Quantum bond vibrations in planar cyclooctatetraene, C₈H₈

In a Su–Schrieffer–Heeger model without Coulomb terms, 8 π electrons in all, each of spin ½, move on 8 carbon atoms, bonded along 1–2–3–4–5–6–7–8–1. The one-electron matrix h has −t on each of the 8 bonds, and each t is the coordinate of its own untruncated oscillator, with the potential (t − 1)²/κ and the quantum ω. In units of an unstrained bond's hopping, κ = 0.5 and ω = 0.1. Enclose the ground energy E, counted from the free oscillators' zero-point energy.

Bounds are rounded outwards (lower ones down, upper ones up), and both terms of a bond's energy are rounded so as to lower it. The tables' gaps come from the printed numbers.

At t = 1, det(x + h) = x²(x − 2)(x + 2)(x² − 2)². The occupied Hückel levels are −2.000, −1.414, −1.414, 0, which before rounding give −9.657. A Lewis structure that doubles 1–8, 2–3, 4–5, 6–7, at t = 1.5, gives E ≤ −4·2.5 = −10.

At any geometry the electrons' energy is at least −tr|X|, with X = h − μ, and tr|X| ≤ tr(A + XA⁻¹X)/2 for every matrix A > 0. That is quadratic in the t's, so H lies above a set of softened harmonic oscillators. For μ = 0 and a diagonal A, each atom adds −A/2. A bond gains −ct², with c the mean of 1/A on its two atoms, and its ground energy is −c/(1 − κc) + (ω/2)(√(1 − κc) − 1).
A = 1.9, as in McClelland's bound, gives E ≥ −8·0.95 − 8(0.7143 + 0.0071) = −13.3712.

From above, relaxing the bonds to t = 1 + κp, with p the bond order, moves the levels to −2.60, −1.85, −1.85, −0.29, at an elastic cost of 1.781. From the unrounded levels, that determinant gives E ≤ −11.403, and mixing in states with one phonon and one electron–hole pair gives E ≤ −11.422 (10 ms). The unrounded levels' HOMO–LUMO gap goes from 0 to 0.578. The tables give upper minus lower bound relative to the upper bound's gain over Hückel, here 1.765. The choice A = |X|, with μ at the Fermi level, makes the inequality exact at one geometry. At the relaxed one its diagonal is 1.65, 1.65, 1.65, 1.65, 1.65, 1.65, 1.65, 1.65. The first row is worked above, and the last bound is a separate certificate with a full matrix A.
A | E ≥ | gap
a number | −13.3712 | 110%
|X| with every t ≈ 1.30 | no bound: A is singular | undefined
|X| at the relaxed geometry | no bound: the oscillators are unstable | undefined
optimized (6 ms) | −11.580 | 9.0%

The optimized A leaves frequencies of 0.14, 0.36, 0.36, 0.63, 0.63, 0.81, 0.81, 0.88 times ω. Against the determinant it loses 0.177, 3.7% of that in the potential's minimum and 96.3% in zero-point energy, while the phonon admixture gains 0.019. Uncertified:
bonds | relaxed t | mean t in the lower bound
1–2, 3–4, 5–6, 7–8 | 1.16 | 1.30
1–8, 2–3, 4–5, 6–7 | 1.45 | 1.30

one change | range of relaxed t | E ≥, relaxed A | E ≥, optimized A | E ≤ | gap
ω = 0.03 | as above | unstable | −11.457 | −11.409 | 2.7%
ω = 0.3 | as above | unstable | −11.875 | −11.456 | 23%
ω = 0.5 | as above | unstable | −12.112 | −11.485 | 34%
ω = 1 | as above | unstable | −12.602 | −11.543 | 56%
κ = 0.1 | 1.03 to 1.09 | unstable | −10.113 | −10.005 | 31%
κ = 0.2 | 1.07 to 1.17 | unstable | −10.488 | −10.356 | 19%
κ = 0.3 | 1.10 to 1.26 | unstable | −10.854 | −10.709 | 14%
κ = 1.2 | 1.32 to 2.11 | unstable | −14.155 | −13.977 | 4.1%
κ = 1.5 | 1.37 to 2.40 | unstable | −15.279 | −15.095 | 3.4%